Frustrating spins 1 on a 2×4 grid

All 8 sites have spin s = 1. H = Σ J Sᵢ·Sⱼ over 10 bonds:
J = 2 on 2–3, 2–6, 3–4, 3–7, 5–6, 6–7
J = −1 on 1–2, 7–8
J = x on 1–5, 4–8
As x rises from 0, bound the first point x* at which the ground state's total spin changes.

Bounds are rounded outwards (lower ones down, upper ones up), and the intercepts and slopes of the states' lines are rounded up. Percentages come from the printed bounds.

Write H = A + xB. For x ≤ 0, Lieb–Mattis applies to the sublattices {1,2,4,5,7,8} and {3,6}, of spins 6×1 = 6 and 2×1 = 2, so S = 4. Let E be the lowest energy with S = 4, and F that of the other 8 sectors. Certified diagonalization (<0.1 s) gives, at x = 0:
S | multiplets | energy ≥ | slope ⟨B⟩ ≤
0 | 91 | −13.999 | −2.462
1 | 232 | −15.157 | −1.222
2 | 280 | −16.083 | 0.059
3 | 238 | −16.789 | 0.941
4 | 154 | −17.440 | 1.808
5 | 76 | −12.759 | 1.842
6 | 28 | −6.730 | 1.909
7 | 7 | 0.814 | 1.970
The one sector left out has energy ≥ 9.999.

Split B into solvable pieces:
  S₁·S₅ ≥ −1×(1 + 1) = −2; likewise S₄·S₈
So B ≥ −2×2 = −4. By Weyl, F ≥ −16.789 − 4x while E's state at x = 0 gives E ≤ −17.439 + 1.808x, so x* ≥ 0.65/5.808 ≥ 0.111.

E and F are concave, so they lie above their chords and below their states' lines ⟨A⟩ + x⟨B⟩. The spin holds while one of E's lines is under F's chords, and has changed once one of F's lines is under E's chords. A coarse scan first finds the spin changed at x = 1, so start there.
x = 1: E ≥ −15.726 with line −17.303 + 1.578x, and F ≥ −17.514 (S = 1) with line −14.836 − 2.676x.
  −17.439 + 1.808x minus F's chord is −0.65 at 0 and 1.883 at 1, so x* ≥ 1×0.65/2.533 ≥ 0.25.
  −14.836 − 2.676x minus E's chord is 2.604 at 0 and −1.786 at 1, so x* ≤ 1×2.604/4.39 ≤ 0.60.
x = 0.5: E ≥ −16.555 with line −17.417 + 1.725x, and F ≥ −16.555 (S = 3) with line −16.614 + 0.12x.
  −17.417 + 1.725x minus F's chord is −0.628 at 0 and 0.0005 at 0.5, so x* ≥ 0.5×0.628/0.6285 ≥ 0.4996.
  −16.614 + 0.12x minus E's chord is 0.001 at 0.5 and −0.768 at 1, so x* ≤ 0.5 + 0.5×0.001/0.769 ≤ 0.5007.

So 0.4996 ≤ x* ≤ 0.5007. The width is 0.22% of the lower end, and Weyl's bound reached 22% of that end. To first order in x, S = 3 would cross at (−16.789 + 17.44)/(1.808 − 0.941) ≈ 0.751. Classical spins start to cant near 0.500. Further diagonalization finds a ground state with S = 3 at x = 0.502; S = 1 at x = 1; S = 0 at x = 1.5, 2, 3, 5 and 10.